Sums of squares for the gap of a 5-state chain with a matrix-product ground state

On an infinite chain with the states |0⟩, |1⟩, |2⟩, |3⟩, |4⟩, Ω has amplitudes ⋯A(s₁)A(s₂)⋯, where
A(0) = [[0,0,2], [−1,0,0], [0,2,0]]
A(1) = [[1,0,0], [0,2,0], [0,0,1]]
A(2) = [[0,1,0], [0,0,2], [2,0,0]]
A(3) = [[0,0,1], [−2,0,0], [0,−1,0]]
A(4) = [[2,0,0], [0,2,0], [0,0,−2]]
In H = Σhᵢ, each h projects 2 adjacent sites on the kernel of their density matrix in Ω. Bound the bulk gap Δ.

All bounds are rounded outwards (lower ones down, upper ones up). The percentage width comes from the printed bounds.

The entries of A(s₁)A(s₂) give the 2-site states that occur in Ω:
(1,1): 4|02⟩ + |11⟩ + 2|14⟩ − |20⟩ − 2|23⟩ + 2|32⟩ + 2|41⟩ + 4|44⟩
(1,2): 4|00⟩ − 2|03⟩ + |12⟩ + 2|21⟩ + 2|24⟩ + 2|30⟩ − |33⟩ + 2|42⟩
(1,3): 2|01⟩ − 4|04⟩ + 2|10⟩ + |13⟩ + 2|22⟩ + |31⟩ − 2|34⟩ + 4|40⟩ + 2|43⟩
(2,1): −|01⟩ − 2|04⟩ − 2|10⟩ − 4|13⟩ + 4|22⟩ − 2|31⟩ − 4|34⟩ − 2|40⟩ − 4|43⟩
(2,2): −|02⟩ + 4|11⟩ + 4|14⟩ + 4|20⟩ − 2|23⟩ − 2|32⟩ + 4|41⟩ + 4|44⟩
(2,3): −2|00⟩ − |03⟩ + 4|12⟩ + 2|21⟩ − 4|24⟩ − 4|30⟩ − 2|33⟩ + 4|42⟩
(3,1): −2|00⟩ − 4|03⟩ + 2|12⟩ + 2|21⟩ + 4|24⟩ + |30⟩ + 2|33⟩ − 4|42⟩
(3,2): 4|01⟩ + 4|04⟩ + 2|10⟩ − |13⟩ + 2|22⟩ − 2|31⟩ − 2|34⟩ − 4|40⟩ + 2|43⟩
(3,3): 4|02⟩ + |11⟩ − 2|14⟩ + 4|20⟩ + 2|23⟩ − 2|32⟩ − 2|41⟩ + 4|44⟩
They span 9 of 25 dimensions. Products of length 2 span all 3×3 matrices and 3 sites have exactly 9 zero-energy states. So on any longer stretch those differ only by their end indices, and Ω is the infinite chain's only one. The range of h, split into the parts P that it does not mix, is the orthogonal complement, spanned by these vectors:
P₁: 2|33⟩ + |42⟩; 2|00⟩ + |12⟩ − |21⟩ − 2|30⟩ + |33⟩ − |42⟩; |00⟩ + 2|03⟩ + 2|21⟩ + |24⟩ − 2|30⟩ − |42⟩; 2|03⟩ + 2|12⟩ + |21⟩ − |24⟩ + 2|30⟩ − |42⟩; 2|03⟩ + 3|12⟩ − 2|21⟩ + 2|24⟩ − |33⟩
P₂: |22⟩ + |34⟩; |04⟩ − 2|10⟩ − |34⟩ + |40⟩ + |43⟩; 2|04⟩ − |34⟩ + 2|40⟩ − |43⟩; 2|01⟩ − 2|13⟩ − |22⟩ + |34⟩ + |40⟩ − |43⟩; 2|01⟩ − |10⟩ + 2|13⟩ − 2|43⟩; |10⟩ − 2|13⟩ + 4|31⟩ − |40⟩
P₃: |14⟩ − |41⟩; |14⟩ + 3|23⟩ + |32⟩ + |41⟩; 2|02⟩ + |14⟩ − |23⟩ − 2|32⟩ − 2|44⟩; 4|11⟩ − |14⟩ + 2|32⟩ − |41⟩ − |44⟩; 2|11⟩ − |14⟩ − 4|20⟩ − 4|32⟩ + |44⟩

The transfer map E(X) = ΣA(s)XA(s)ᵀ is [[5,1,5], [5,8,4], [4,5,5]] on X₁₁,X₂₂,X₃₃ and [[6,2,−4], [0,−2,4], [2,3,−3]] on X₁₂,X₂₃,X₃₁ (likewise transposed). From (x − 2)²(x − 14)(x³ − x² − 28x + 36)² = 0 its top eigenvalue is λ = 14, with left eigenvector L = diag(1, 1, 1) and right R = diag(34, 61, 49). The next in modulus is −5.41, so the correlation length is 1.05.

One site has density matrix [[474,0,0,44,0], [0,327,0,0,214], [0,0,393,0,0], [44,0,0,246,0], [0,214,0,0,576]]/2016. A single mode Σₓe^(ikx)(Oₓ − ⟨O⟩)Ω is orthogonal to Ω, so Δ is at most its energy f/S, where f and S are the Fourier sums over all x of ⟨O₀†HOₓ⟩ and of the connected Cₓ = ⟨O₀†Oₓ⟩. Cₓ and S come from unrounded values. The 9 best distinct bounds from the |s⟩⟨t|, with k the best multiple of π/2 or π/3 for each O:
O | ⟨O⟩ | C₀, C₁, C₂ | f | k | S | Δ ≤
|0⟩⟨2| | 0 | 131/672, 101/7056, 0.00965 | 0.1905 − 0.004946 cos k | 0 | 0.2501 | 0.742
|0⟩⟨3| | 11/504 | 0.122, −0.00700, −0.00289 | 0.1184 − 0.01856 cos k | π/3 | 0.1189 | 0.918
|0⟩⟨4| | 0 | 2/7, −29/504, 0.0205 | 0.275 − 0.0179 cos k | π | 0.469 | 0.625
|2⟩⟨0| | 0 | 79/336, 101/7056, 0.00965 | 0.2637 + 0.005190 cos k | 0 | 0.2903 | 0.927
|2⟩⟨4| | 0 | 2/7, −271/7056, 0.0161 | 0.3127 − 0.03867 cos k | π | 0.4134 | 0.850
|4⟩⟨0| | 0 | 79/336, −29/504, 0.0205 | 0.248 − 0.0304 cos k | π | 460/1099 | 0.666
|4⟩⟨1| | 0.106 | 0.151, 0.0351, 0.00337 | 0.170 + 0.0416 cos k | 0 | 0.228 | 0.929
|4⟩⟨2| | 0 | 131/672, −271/7056, 0.0161 | 0.209 − 0.0245 cos k | π | 0.323 | 0.723
|4⟩⟨3| | 0 | 41/336, 13/3528, 0.00427 | 0.12628 − 0.019742 cos k | 0 | 0.14285 | 0.746
Optimizing a plane wave of one tensor B that replaces the A's on 1, 2, 3 sites (36, 180, 900 parameters, 8 s) gives Δ ≤ 0.160, 0.142, 0.141 at k = 0.

Lower bounds. Let εₘ be the least nonzero level of m consecutive terms with open ends. Terms more than 1 apart commute, so their products are ≥ 0, and ‖h‖ ≤ 1. Squaring the block and adding its translates, as Knabe did, then gives Δ ≥ (mεₘ − 1)/(m − 1), which no length below makes positive. More flexibly, a semidefinite program makes Σᵢⱼhᵢhⱼ/(m − |i − j|) − γΣhᵢ/m + Y⊗1 − 1⊗Y ≥ 0 on the block, where Y acts on the excited states of m − 1 terms, within each class of strings that they connect. Over all translates Y cancels and only distant products are missing, so H² ≥ γH and Δ ≥ γ.
m | largest matrix | εₘ ≥ | unknowns in Y | γ | seconds
2 | 42 | 0.1142 | 51 | fails (≈ −0.34) | 0.08
3 | 209 | 0.1366 | 2301 | 0.104 | 7

What mattered at m = 3. Each version of that inequality is limited by a worst block state (uncertified), whose products at distance 0, 1, … add up to about the best γ, in units of its energy. With Y = 0 it has 45, 51, 4% of its energy on successive terms, whereas Y forces equal shares.
version | % of its energy in the leading parts of h | products by distance | γ
Y = 0 | P₁: 44, P₂: 29, P₃: 27 | 1.000, −1.296, 0.023 | none
no products beyond distance 1 | P₂: 37, P₁: 35, P₃: 28 | 1.000, −1.099 | none
full | P₂: 37, P₁: 34, P₃: 29 | 1.000, −0.952, 0.057 | 0.104
The best trial state puts 38, 37, 25% of its energy in P₁, P₂, P₃.

So 0.104 ≤ Δ ≤ 0.141, a width of 26% of the upper bound. A ring of 6 sites has gap 0.140 (uncertified).